Two-dimensional H₂⁺ at a bond length of 1 in an elliptical cavity: a lower bound from the local energy, built term by term

An electron moves in the xz plane around two fixed nuclei on the z axis: A, of charge 1, at z = −0.5, and B, of charge 1, at z = 0.5. Its distances are a from A and b from B. A hard wall confines it to a + b ≤ 1.5. E is the ground-state energy. In atomic units, without the constant Coulomb energy between A and B,
  H = −∇²/2 + V, with V = −1/a − 1/b.
A large variational calculation gives E ≈ 1.62733 (computed). The task is to prove a lower bound without a basis set.

The configurations are |a − b| ≤ 1 ≤ a + b ≤ 1.5. Let c = (a² + b² − 1)/(2ab), the cosine of the angle between the directions to A and B. The lowest state is unique and has no nodes, so it is a function of a and b that is symmetric in a and b. With Δ = ∇²,
  |∇a|² = 1, |∇b|² = 1, ∇a·∇b = c, Δa = 1/a, Δb = 1/b.

The local energy of φ = exp(−S) is
  W = Hφ/φ = V + ΔS/2 − |∇S|²/2.
For any state ψ of this form, integration by parts gives ⟨ψ|H − W|ψ⟩ = ∫|∇ψ − ψ∇φ/φ|²/2 ≥ 0, so E ≥ inf W (Barta's inequality). Here S must be finite inside the region. It may have cusps, but no kink across a line, which would add a delta function to W. W is concave in the coefficients of S, so optimizing them is a convex problem with one constraint for each configuration, and only a few constraints are active. Adding a multiple of f to S changes W at the rate Δf/2 − ∇S·∇f. It can raise the best bound by at most its coefficient times the sum of these rates, weighted by the active constraints' Lagrange multipliers. Limits are for ε → 0⁺. Where W diverges, the constraint is that its leading coefficient is not negative, and the rates are those of that coefficient. The rates use the printed coefficients. Multipliers and optimized values are only computed. The multipliers add up to 1, apart from those where W diverges, and negligible ones are left out. “Proved” means that W ≥ the bound, with its denominators cleared, was verified rigorously for all configurations by Bernstein subdivision. Proved bounds are rounded down, and the gaps and their percentages come from the bounds and E as printed.

Start with S = α(a + b) + β ln(1.5 − a − b), for which
  W = (α − 2)/(2a) + (α − 2)/(2b) − β/(2a(1.5 − a − b)) − β/(2b(1.5 − a − b)) − β/(1.5 − a − b)² − βc/(1.5 − a − b)² − (α − β/(1.5 − a − b))² − c(α − β/(1.5 − a − b))².
With β = −1 and α = 0.5, E ≥ 0.84 is proved, which leaves a gap of 0.79 to the computed E.
At the optimum, the active constraints are:
  (1) a = 0.545, b = 0.545 (in the midplane): multiplier 1
  (2) a = 1.25 − ε, b = 0.25 − ε (at the wall, on the axis, on the side of B): ε²W → −β²/2 − β/2, multiplier 3.8
Constraint (1) lies on a = b, where
  W = (α − 2)/b − 2β/(b(3 − 4b)) + 2β(1 − 2b²)/(b²(3 − 4b)²) − 4β/(3 − 4b)² − (4b² − 1)(α − 2β/(3 − 4b))²/(8b⁴) − (0.5α(2b² − 1)/b² + α − β(2b² − 1)/(b²(3 − 4b)) − 2β/(3 − 4b))²/2.

Each new term comes from a scan of simple ones, with constants sized from the variational wave function. Every candidate in turn is added, with all the coefficients roughly optimized, and one is picked by how much of the gap it closes, with a penalty for a long Δf. The other candidates shown are sampled afterwards, favouring those that gain, but leaving out any that beat it or nearly tie. Pairs of the candidates shown are tried too, though some may be skipped. A pair is kept only if it looks clearly better than those tried that include the term picked and have no tiny coefficient. The search also tries dropping a term that it added earlier, or changing any constant in it. These tries are reported only when they are adopted.

Round 1. About 45 candidates are tried for a term γf, including these:
  f = a²/(2 + a) + b²/(2 + b), Δf = 4/(2 + a) − 5a/(2 + a)² + 2a²/(2 + a)³ + 4/(2 + b) − 5b/(2 + b)² + 2b²/(2 + b)³.
  f = ln(2 + a) + ln(2 + b), Δf = 1/(a(2 + a)) − 1/(2 + a)² + 1/(b(2 + b)) − 1/(2 + b)².
  f = a² + b², Δf = 8.
  f = ln(0.5 + ab), Δf = −2(1 − 2a² − 2b²)/(ab(1 + 2ab)²).
One more from the sample is left out, because its weighted sum of rates is unreliable.
With all the coefficients optimized again:
  f | rates at (1), (2) | weighted sum | best γ | bound
  a²/(2 + a) + b²/(2 + b) | 0.48, 0 | 0.48 | 1.2 | 1.45
  ln(2 + a) + ln(2 + b) | −0.16, 0 | −0.16 | −4.1 | 1.50
  a² + b² | 2.0, 0 | 2 | 0.37 | 1.56
  ln(0.5 + ab) | −1.0, 0 | −1 | −0.34 | 1.21
Keep a² + b², so that S = α(a + b) + β ln(1.5 − a − b) + γ(a² + b²).
With γ = 0.37, β = −0.99 and α = 0.075, E ≥ 1.553 is proved, which leaves a gap of 0.074.
At the optimum, the active constraints are:
  (1) a = 0.8, b = 0.2 (between A and B, on the side of B): W = −18γ²/25 + 25α/8 − 25β/4 + 4γ − 25/4, multiplier 0.75
  (2) a = 0.94, b = 0.35 (on the side of B): multiplier 0.25
Constraint (1) lies on a = 0.5 + 0.5ℓ, b = 0.5 − 0.5ℓ for some ℓ, where
  W = 4γ + (α − 2β − 2)/(1 + ℓ) + (α − 2β − 2)/(1 − ℓ) − (γ(1 + ℓ) − γ(1 − ℓ))²/2.

Round 2. About 40 candidates are tried for a term δf, including these:
  f = (a + b)², Δf = 8 + 2a/b + 2b/a + 4c.
  f = (a − b)⁴, Δf = 4(a − b)³/a − 4(a − b)³/b + 24(1 − c)(a − b)².
  f = ab/(a + b), Δf = −(2ab − a⁴ − a³b − ab³ − b⁴)/(ab(a + b)³).
  f = ab, Δf = a/b + b/a + 2c.
  f = ln(0.5 + ab).
The rates are left out, because not all their weighted sums are reliable.
With all the coefficients optimized again:
  f | best δ | bound
  (a + b)² | −0.029 | 1.572
  (a − b)⁴ | 0.0098 | 1.603
  ab/(a + b) | −0.042 | 1.558
  ab | −0.057 | 1.572
  ln(0.5 + ab) | −0.081 | 1.588
Keep (a − b)⁴, so that S = α(a + b) + β ln(1.5 − a − b) + γ(a² + b²) + δ(a − b)⁴.
With δ = 0.01, γ = 0.3798, β = −0.993 and α = 0.056, E ≥ 1.603 is proved, which leaves a gap of 0.024.
At the optimum, the active constraints are:
  (1) a = 0.5, b = 0.5 (between A and B, in the midplane): W = 2α − 4β + 4γ − 4, multiplier 0.43
  (2) a = 0.64, b = 0.64 (in the midplane): multiplier 0.33
  (3) a = 0.92, b = 0.08 (between A and B, on the side of B): multiplier 0.22
  (4) a = 1.07, b = 0.22 (on the side of B): multiplier 0.02

Round 3. About 40 candidates are tried for a term ηf, including these:
  f = (a − b)², Δf = 8 − 2a/b − 2b/a − 4c.
  f = b/(2 + a) + a/(2 + b), Δf = 1/(b(2 + a)) − b/(a(2 + a)²) − 2c/(2 + a)² + 2b/(2 + a)³ + 1/(a(2 + b)) − a/(b(2 + b)²) − 2c/(2 + b)² + 2a/(2 + b)³.
  f = ab.
  f = ln(2 + a² + b²), Δf = 20/(2 + a² + b²)².
  f = ln(a + b), Δf = 1/(ab(a + b)²).
  f = (a + b)³, Δf = 3a²/b + 21a + 3b²/a + 21b + 12ac + 12bc.
With all the coefficients optimized again:
  f | rates at (1), (2), (3), (4) | weighted sum | best η | bound
  (a − b)² | 4, 2.4, −7.9, −2.6 | 0.72 | 0.027 | 1.6220
  b/(2 + a) + a/(2 + b) | 1.02, −1.68, 1.29, −3.63 | 0.095 | 0.16 | 1.6155
  ab | 0, −4.3, 5.4, −6.5 | −0.36 | −0.054 | 1.6220
  ln(2 + a² + b²) | 1.6, −2.32, 0.825, −5.14 | 0.0011 | no gain (meaning under about 1% of what is left to gain)
  ln(a + b) | 2, −5.4, 6.8, −10 | 0.37 | 0.064 | 1.6231
  (a + b)³ | 6, −25, 20, −50 | −2.3 | −0.0082 | 1.6200
Keep ln(a + b), so that S = α(a + b) + β ln(1.5 − a − b) + γ(a² + b²) + δ(a − b)⁴ + η ln(a + b).
With η = 0.064, δ = 0.01, γ = 0.3843, β = −1 and α = −0.02054, E ≥ 1.6229 is proved, which leaves a gap of 0.0044.
At the optimum, the active constraints are:
  (1) a = 0.524, b = 0.524 (in the midplane): multiplier 0.558
  (2) a = 0.94, b = 0.1 (on the side of B): multiplier 0.3
  (3) a = 0.67, b = 0.67 (in the midplane): multiplier 0.14
  (4) a = 1.09, b = 0.25 (on the side of B): multiplier 0.002

Round 4. About 30 candidates are tried for a term ζf, including these:
  f = ln(0.1 + ab), Δf = −10(1 − 2a² − 2b²)/(ab(1 + 10ab)²).
  f = (a − b)⁶, Δf = 6(a − b)⁵/a − 6(a − b)⁵/b + 60(1 − c)(a − b)⁴.
  f = ln(0.5 + a) + ln(0.5 + b), Δf = 1/(a(0.5 + a)) − 1/(0.5 + a)² + 1/(b(0.5 + b)) − 1/(0.5 + b)².
  f = ln(0.3 + (a − b)²), Δf = 20(3 − 16a² + 32ab − 16b²)/(ab(3 + 10a² − 20ab + 10b²)²).
With all the coefficients optimized again:
  f | rates at (1), (2), (3), (4) | weighted sum | best ζ | bound
  ln(0.1 + ab) | −1.20, 7.39, −14.4, −33.3 | −0.54 | −0.00066 | 1.6233
  (a − b)⁶ | 0, 9.5, 0, 3.3 | 2.9 | 0.00091 | 1.6258
  ln(0.5 + a) + ln(0.5 + b) | −0.019, 4.9, −9.7, −17 | 0.067 | no gain
  ln(0.3 + (a − b)²) | 12, −11, 7.4, −3.6 | 4.4 | 0.00070 | 1.6248
Keep (a − b)⁶, so that S = α(a + b) + β ln(1.5 − a − b) + γ(a² + b²) + δ(a − b)⁴ + η ln(a + b) + ζ(a − b)⁶.
With ζ = 0.0009, η = 0.065, δ = 0.0089, γ = 0.3859, β = −0.9999 and α = −0.02313, E ≥ 1.62582 is proved, which leaves a gap of 0.0015.

In all, S = −0.02313(a + b) − 0.9999 ln(1.5 − a − b) + 0.3859(a² + b²) + 0.0089(a − b)⁴ + 0.065 ln(a + b) + 0.0009(a − b)⁶
gives E ≥ 1.62582. The gap is 0.19% of the first one. Optimized, all the terms give 1.62585, and leaving out one that was added earlier would give:
  without a² + b²: 0.94
  without (a − b)⁴: 1.6074
  without ln(a + b): 1.606